Error bounds on the P–H spin correlation in HPO

HPO lies in the yz plane, with z pointing from P to O and H on the +y side. It has P–H = 1.48 Å, P–O = 1.50 Å and ∠HPO = 105°. Ĥ is the Coulomb Hamiltonian of 12 electrons (12 more are frozen) in 9 orbitals: 6a′² 7a′² 8a′² 9a′² 2a″² 10a′² of Hartree–Fock (RHF) in cc-pVDZ, and the 3 virtual combinations closest to the STO-3G space. Its rounded integrals define a finite-basis problem, not the continuum one. Energies are in mEh, with totals counted from E(RHF) = −416.140 Eh. The Fock levels are 6a′ −1333 (77% on O), 7a′ −779 (55% on P), 8a′ −597 (58% on O), 9a′ −540 (69% on O), 2a″ −497 (70% on O), 10a′ −392 (45% on P), 3a″ 122 (70% on P), 11a′ 391 (57% on P) and 12a′ 514 (66% on P). Percentages are uncertified weights of orbitals on atoms and, below, of vectors in excitations i → a of the RHF determinant (only the largest are listed).

ψ is the lowest of 1316 ¹A′ states (in Cs), and A is the P–H spin correlation, the scalar product of the valence spins on the two atoms. Operators are projected on these states. Atomic orbitals are the valence STO-3G functions, projected on the active orbitals and Löwdin-orthogonalized. Enclose ⟨A⟩ in ψ from the means E, a and standard deviations σ, Δ of Ĥ, A in trial states φ: the normalized Møller–Plesset wavefunctions through a given order. A sharp floor under the second level may be used. Bounds are rounded outwards. Widths are taken from the printed bounds; other table entries, intermediate steps and diagnostics use unrounded values.

As an exception, ratios quoted in the text come from the printed numbers. Bounds on sin θ and the margin after ± are rounded up, and the worst-case cos θ down.

On the ¹A′ states, verified factorizations give A₋ = −1.25 ≤ A ≤ A₊ = 0.5. The determinant's Δ² = 0.465² is 14% 7a′ 8a′ → 11a′², 13% 8a′ 10a′ → 11a′² and 9.1% 7a′ 10a′ → 11a′², and its σ² = 369² is 13% 2a″² → 3a″², 12% 9a′ 2a″ → 3a″ 12a′ and 11% 6a′ 2a″ → 3a″ 12a′. The second ¹A′ level (74% 2a″ → 3a″), rounded down, is β = 254. A verified Cholesky factorization of Ĥ − β plus a rank-one term proves that only ψ lies below it (this step needs the whole matrix, and is not timed below).

Write ψ = φ cos θ + χ sin θ, with χ ⊥ φ. Any admixture of levels above β adds to the spread of φ's energy, so (Temple, Eckart) tan θ ≤ σ/(β − E), which for order 1 is 152.8/(254 + 79.3): at worst, sin θ = 0.417 and cos θ = 0.9089. If B ⪰ 0 has mean b in φ, Cauchy–Schwarz gives ⟨B⟩ ≥ ⟨ψ|B|φ⟩²/b ≥ (b cos θ − Δ sin θ)²/b for a positive bracket (Weinhold). Here a = −0.378 and Δ = 0.4923. For B = A + 1.25 the bracket is 0.872×0.9089 − 0.4923×0.417 = 0.587, so ⟨A⟩ ≥ −1.25 + 0.587²/0.872 ≈ −0.86. For B = 0.5 − A the bracket is 0.878×0.9089 − 0.4923×0.417 = 0.593, so ⟨A⟩ ≤ 0.5 − 0.593²/0.878 ≈ 0.10. Without Δ, the bound a ± (A₊ − A₋) sin θ = −0.378 ± 0.730 is 1.5 times as wide.

The same steps for each trial state, with the milliseconds taken to find it, give:
φ | dimension | ms | E | σ | a | Δ | sin θ ≤ | lower | upper
RHF | 1 | <0.1 | 0.0 | 369 | −0.334 | 0.465 | 0.824 | −1.23 | A₊
order 1 | 106 | 1 | −79.3 | 153 | −0.378 | 0.492 | 0.417 | −0.86 | 0.10
order 2 | 891 | 2 | −88.7 | 89.4 | −0.391 | 0.504 | 0.253 | −0.68 | −0.10
order 3 | 1316 | 3 | −90.5 | 70.0 | −0.400 | 0.508 | 0.200 | −0.62 | −0.17
order 4 | 1316 | 4 | −90.9 | 61.1 | −0.402 | 0.510 | 0.175 | −0.60 | −0.20
order 6 | 1316 | 5 | −91.2 | 50.2 | −0.404 | 0.511 | 0.144 | −0.57 | −0.24
order 8 | 1316 | 6 | −91.4 | 41.3 | −0.404 | 0.511 | 0.119 | −0.54 | −0.27

Every interval contains the RHF value, −0.334, so the direction of the correlation shift is not decided. ⟨A⟩ is negative, as order 2 is the first to prove. The width at order 8 is 3.8 times 0.0708, the distance from RHF's −0.3341 to the uncertified true −0.4049.

Diagonalization (uncertified) gives E₀ = −91.68 and ⟨A⟩ = −0.4049, and locates the slack. For some of the trial states, the table compares the bound on sin θ that an exact E₀ would allow with the true value, and then shows what the error χ is made of and how much it changes ⟨A⟩:
φ | E − E₀ | Eckart's √((E − E₀)/(β − E₀)) | true sin θ | χ | unsigned cosine of χ and (A − a)φ | linear term, sin 2θ ⟨χ, Aφ⟩ | ⟨A⟩ − a
order 1 | 12 | 0.19 | 0.11 | 40% doubles | 0.24 | −0.026 | −0.027
order 2 | 2.9 | 0.093 | 0.047 | 57% doubles | 0.29 | −0.013 | −0.013
order 3 | 1.2 | 0.059 | 0.025 | 36% doubles | 0.20 | −0.0050 | −0.0050
order 4 | 0.74 | 0.047 | 0.015 | 39% doubles | 0.20 | −0.0031 | −0.0031
order 6 | 0.44 | 0.036 | 0.0097 | 32% triples | 0.092 | −0.00091 | −0.00088

At order 2, the bound on sin θ is 5.4 times the truth: it allows for an error only 346 above E₀, while the root-mean-square excitation is 1920.

With order 8's sin θ ≤ 0.119, other observables are bounded too:
observable | range | RHF | a | Δ | lower | upper
occupation of 3a″, the number of electrons in that orbital | [0, 2] | 0 | 0.08 | 0.365 | 0.01 | 0.20
double occupancy of H, n↑n↓ in its atomic 1s orbital | [0, 1] | 0.35 | 0.31 | 0.461 | 0.20 | 0.42

Varying ∠HPO, with new orbitals, order 8 gives:
∠HPO | β − E | σ | sin θ ≤ | range | a | Δ | lower | upper
90° | 345 | 22.7 | 0.0658 | [−1.25, 0.5] | −0.43 | 0.514 | −0.50 | −0.35
105° | 345 | 41.3 | 0.119 | [−1.25, 0.5] | −0.40 | 0.511 | −0.54 | −0.27
120° | 340 | 59.4 | 0.173 | [−1.25, 0.5] | −0.39 | 0.510 | −0.59 | −0.20
140° | 297 | 87.7 | 0.284 | [−1.25, 0.5] | −0.39 | 0.511 | −0.71 | −0.06
160° | 181 | 127 | 0.575 | [−1.25, 0.5] | −0.39 | 0.515 | −1.06 | 0.30